Bounds from closed walks for the Hubbard model on the stub chain at n = 1

Spin-½ electrons move on an infinite one-dimensional lattice with sites A, B and C in each cell. Each cell's bonds, with the far end's cell offset in brackets, are of two types:
  α (backbone): A–B, B–A(1), with t = 1
  β (stubs): A–C, with t = 2
Coordination numbers are 3 for A, 2 for B, and 1 for C.

  H = −Σ_bonds t T_ij + Σ_sites U d_i,

with T_ij = Σ_σ (c†_iσ c_jσ + h.c.), n_i = n_i↑ + n_i↓ and d_i = n_i↑ n_i↓. Here U = 8. There is n = 1 electron per site, and e is the ground-state energy per site. What do closed walks prove about e and ⟨d⟩?

Bounds are rounded outwards (lower ones down, upper ones up). Gaps come from the printed bounds, as does the percentage after “at least”, which is rounded down.

The Langer–Mattis bound. The lattice is bipartite, with A on one side and B and C on the other, so averaging over particle–hole conjugation makes every ⟨n_iσ⟩ = ½. Then b_iσ = (2n_i,−σ − 1)c_iσ has {b, b†} = 1 and ⟨{c, b†}⟩ = 0, so c and b obey Pauli's principle as two orbitals would. Since d = (c†b + b†c)/4 + n_σ/2, H is quadratic in them apart from U/4 per site, and a level ε of the hopping matrix gives the block [[ε, 1], [1, 0]] for each spin. Filling the negative levels gives
  e ≥ 2 − avg √(ε² + 4),
where avg is the mean over that matrix's spectrum. The Fermi sea in a staggered magnetic field ±Δ has ⟨d_i⟩ = ¼ − m_i², m_i being its staggered shift of ⟨n_i↑⟩. With |U|m² ≥ 2Δm − Δ²/|U|,
  e ≤ 2 + Δ²/8 − avg √(ε² + Δ²).

At wave number k the levels solve ε³ − (6 + 2 cos k)ε = 0. Let w count the walks of j steps to each site, weighted by the product of their t. Then Σw², averaged over the start, is M_2j = avg ε^2j.
  From A, by j:
    1: 2 on C; 1 on B(−1), B. Σw² = 6.
    2: 6 on A; 1 on A(−1), A(1). Σw² = 38.
    3: 12 on C; 7 on B(−1), B; 2 on C(−1), C(1); 1 on B(−2), B(1). Σw² = 252.
    4: 38 on A; 12 on A(−1), A(1); 1 on A(−2), A(2). Σw² = 1734.
    5: 76 on C; 50 on B(−1), B; 24 on C(−1), C(1); 13 on B(−2), B(1); 2 on C(−2), C(2); 1 on B(−3), B(2). Σw² = 12276.
    6: 252 on A; 111 on A(−1), A(1); 18 on A(−2), A(2); 1 on A(−3), A(3). Σw² = 88796.
  From B, by j:
    1: 1 on A, A(1). Σw² = 2.
    2: 2 on B, C, C(1); 1 on B(−1), B(1). Σw² = 14.
    3: 7 on A, A(1); 1 on A(−1), A(2). Σw² = 100.
    4: 14 on B, C, C(1); 8 on B(−1), B(1); 2 on C(−1), C(2); 1 on B(−2), B(2). Σw² = 726.
    5: 50 on A, A(1); 13 on A(−1), A(2); 1 on A(−2), A(3). Σw² = 5340.
    6: 100 on B, C, C(1); 63 on B(−1), B(1); 26 on C(−1), C(2); 14 on B(−2), B(2); 2 on C(−2), C(3); 1 on B(−3), B(3). Σw² = 39692.
  From C, by j:
    1: 2 on A. Σw² = 4.
    2: 4 on C; 2 on B(−1), B. Σw² = 24.
    3: 12 on A; 2 on A(−1), A(1). Σw² = 152.
    4: 24 on C; 14 on B(−1), B; 4 on C(−1), C(1); 2 on B(−2), B(1). Σw² = 1008.
    5: 76 on A; 24 on A(−1), A(1); 2 on A(−2), A(2). Σw² = 6936.
    6: 152 on C; 100 on B(−1), B; 48 on C(−1), C(1); 26 on B(−2), B(1); 4 on C(−2), C(2); 2 on B(−3), B(2). Σw² = 49104.
So M_2 = (6 + 2 + 4)/3 = 4, M_4 = (38 + 14 + 24)/3 = 76/3, M_6 = (252 + 100 + 152)/3 = 168, M_8 = (1734 + 726 + 1008)/3 = 1156, M_10 = 8184 and M_12 = 177592/3.

In x = ε², the square root has negative even derivatives and positive odd ones. So Gauss's quadrature overestimates its mean, and Radau's, with an extra node at x = 0, underestimates it.
  One Gauss node, at M_2: e ≥ 2 − √(4 + 4) ≥ −0.8285.
  One Radau node, at M_4/M_2 = 19/3 with weight M_2²/M_4 = 12/19, and Δ = 3.5: 2 + 1.53125 − (7/19) × 3.5 − (12/19)√(19/3 + 12.25) gives e ≤ −0.4808.
More nodes are zeros of the orthogonal polynomials P_(j+1) = εP_j − a_j P_(j−1), with a_j = 4, 7/3, 17/21, 599/119, 2079/10183, 343417/59301. Each sum is of weight × square root, and its bound is certified from unrounded values.
  Gauss, to M_6: 21x² − 150x + 68 = 0 at 0.48646 and 6.65639; 0.43054 × 2.11813 + 0.56946 × 3.26441 ≈ 2.77089, so e ≥ −0.7709.
  Radau, to M_8, Δ = 3.5: 17x² − 207x + 597 = 0 at 4.69218 and 7.48429; 0.33445 × 3.50000 + 0.35141 × 4.11609 + 0.31414 × 4.44233 ≈ 4.01252, so e ≤ −0.4812.
  Gauss, to M_10: 599x³ − 7416x² + 21909x − 396 = 0 at 0.01819, 4.81873 and 7.54372; 0.33866 × 2.00454 + 0.36518 × 2.96963 + 0.29616 × 3.39761 ≈ 2.76954, so e ≥ −0.7696.
  Radau, to M_12, Δ = 3.5: 99x³ − 1799x² + 10602x − 20199 = 0 at 4.30438, 6.11199 and 7.75534; 0.33337 × 3.50000 + 0.23450 × 4.06871 + 0.21950 × 4.28509 + 0.21263 × 4.47273 ≈ 4.01252, so e ≤ −0.4812.
Walks of 16, 24 or 32 steps give −0.7696 ≤ e ≤ −0.4812, in <0.1 s. By Radau's rule the lower formula is at most −0.7695.

Anderson's bound instead spreads one cell of H − μN over equivalent terms of an operator h on the sites A0 B0 C0 A1 B1 C1, numbered from 1, and takes its lowest level over all particle numbers. Sites are named by position, so B1 is site B of cell 1. The best weights, at μ = 4, round to
  h = −0.39 T_12 − 1.05 T_24 − 0.56 T_45 − 0.26 T_13 − 1.74 T_46 − 0.16 d_1 + 8.16 d_4 + 8.04 d_2 − 0.04 d_5 + 2.01 d_3 + 5.99 d_6 + 0.08 n_1 − 4.08 n_4 − 4.02 n_2 + 0.02 n_5 − 1.01 n_3 − 2.99 n_6.
With 0, 1, 2, … electrons the lowest levels are about 0.00, −5.82, −10.19, −12.81, −13.88, −13.993, −13.994, −13.993, −13.88, −12.82, −10.19, −5.83, 0.00. The proved minimum gives e ≥ [−13.9939 + 4 × 3]/3 ≥ −0.6647.
Below, U varies, and the best bounds' gap is relative to |upper bound|.
U | Langer–Mattis | cluster | upper bound | gap
2 | −1.3224 | −1.2801 | −1.1980 | 6.9%
4 | −1.0880 | −1.0086 | −0.8516 | 18%
8 | −0.7696 | −0.6647 | −0.4812 | 38%
16 | −0.4587 | −0.3717 | −0.2475 | 50%
32 | −0.2442 | −0.1920 | −0.1246 | 54%
The cluster is better in every row. At large U the two formulas tend to −8/|U| and −4/|U|.

At U = 8, a matrix-product state of bond dimension 40 improves the upper bound to −0.6535, so at least 59% of the gap between the two 32-step bounds lies on the upper side. Thus −0.6647 ≤ e ≤ −0.6535. The lower bound comes from the cluster, as worked above. Since e is concave in U with slope ⟨d⟩, the chord to U = 16 gives ⟨d⟩ ≥ (−0.3717 + 0.6535)/8 ≥ 0.035, and that to U = 4 gives ⟨d⟩ ≤ (−0.6535 + 1.0086)/4 ≤ 0.089. Uncertified, the lower formula's slope is 0.060, and the best trial state has 0.060.